Torsional levels of trans-crotonaldehyde

Let φ be the O–C–C–C dihedral angle of trans-crotonaldehyde (SMILES C/C=C/C=O). In cm⁻¹, on 2π-periodic functions,

H = −(d/dφ)F(d/dφ) + V, F = 3 + 0.53 cos φ + 0.15 cos 2φ,
V = 1699 + 201 cos φ − 1396 cos 2φ + 160 cos 3φ + 58 cos 4φ.

V was fitted to MP2/def2-TZVP energies along a relaxed scan (rms error 8 cm⁻¹), and F to the inverse reduced moment of inertia; the rounded numbers define H. Let E₀ < E₁ < … be the levels whose states are even in φ. Bound the ground level E₀ and the spacings above it, and find what they prove about the shape of trans-crotonaldehyde. All claims are about this model, not about experiment.

Bounds, including derived ones, the tabulated min U and any figure marked "at least", are rounded outwards (lower ones down, upper ones up). Percentages come from the printed numbers.

Between 0° and 180°, V peaks at 92° (3158.9). The well at 0° has V = 722.000 and V″ = 3015.00, so its harmonic quantum is √(2·3.68000·3015.00) = 148.964 and its harmonic ground level 796.482. The well at 180° has V = 0.000 and V″ = 6297.00, so its harmonic quantum is √(2·2.62000·6297.00) = 181.649 and its harmonic ground level 90.825.

For any S(φ), Barta's inequality with exp S gives E₀ ≥ min U, where U = V − (FS′)′ − FS′². A cosine series S makes U a polynomial in cos φ, whose minimum is checked by Sturm's theorem.

S = −30 cos φ gives U ≈ 382.8 − 6.0 cos φ − 129.4 cos 2φ + 272.5 cos 3φ + 91.8 cos 4φ, with the minima 79.1 at 50° and 78.6 at 180°.

S = −31.57 cos φ + 0.71 cos 2φ gives a U with the minima 91.426 at 56° and 90.060 at 173°.

S = −31.409606 cos φ + 1.57689543 cos 2φ + 0.36314677 cos 3φ gives a U with the minima 90.256031 at 168° and 90.256031 at 180°.

cosines in S | best min U found | distance to the upper bound 90.256032, relative to the zero-point energy 90.3 | time
1 | 78.6 | 13% | 60 ms
2 | 90.06 | 0.22% | 100 ms
3 | 90.256030 | 2.2×10⁻⁶% | 200 ms

Excited levels need another argument. Keep cos mφ for m ≤ M. Within the omitted waves H ≥ 2.61m², and only the first 4 of them couple back, so a finite matrix bounds every level from below. That floor passes E₃ only from m ≈ √(796.4/2.61) = 17.5. The upper ends are Ritz values, and the results after this table use M = 36. Rows that would repeat the one above are left out.

M | E₀ | E₃ | time
6 | [−284, 159] | [252, 1460] | 7 ms
12 | [5, 93] | [585, 1098] | 10 ms
18 | [90.215, 90.272] | [796, 823] | 10 ms
24 | [90.256016, 90.256046] | [796.418796, 796.418797] | 20 ms
30 | [90.256031, 90.256032] | [796.418796, 796.418797] | 30 ms

In this table Barta's bound with 3 cosines is passed at M = 30. The lowest harmonic level, 90.825, is too high by at least 0.56.

With E₁ in [446.7747, 446.7748], the spacing E₁ − E₀ is 356.51 to 356.52. The same truncation works in the other sector, where the bounds are subtracted before rounding. Among sin mφ, the lowest level is 179.41 to 179.42 above E₀. E₀ is about 3068.6 below the lowest peak, at 92°.

Which levels belong to the well at 0°? A Ritz vector's residual, over the certified distance to the neighbouring levels, bounds the error in any probability (Davis–Kahan), here by 0.003. The weights from 0° to 92°, with its symmetric images, are:

level | energy | weight
E₀ | [90.256031, 90.256032] | ≤ 0.001
E₁ | [446.7747, 446.7748] | ≤ 0.001
E₂ | [793.6895, 793.6896] | ≤ 0.003
E₃ | [796.418796, 796.418797] | ≥ 0.999

So E₃ is the first of these levels to lie mostly in that range, and it is below the well's rim, 3158.9. That conformer of trans-crotonaldehyde is 706.16 to 706.17 cm⁻¹ above the ground level. Against the well at 180°, the minima alone would say 722.00, and the harmonic levels 705.66.

Gaps and ratios use the printed bounds unless stated. Intermediate decimals and uncertified values are each rounded from full precision, but the harmonic levels and the differences between wells use the printed ones.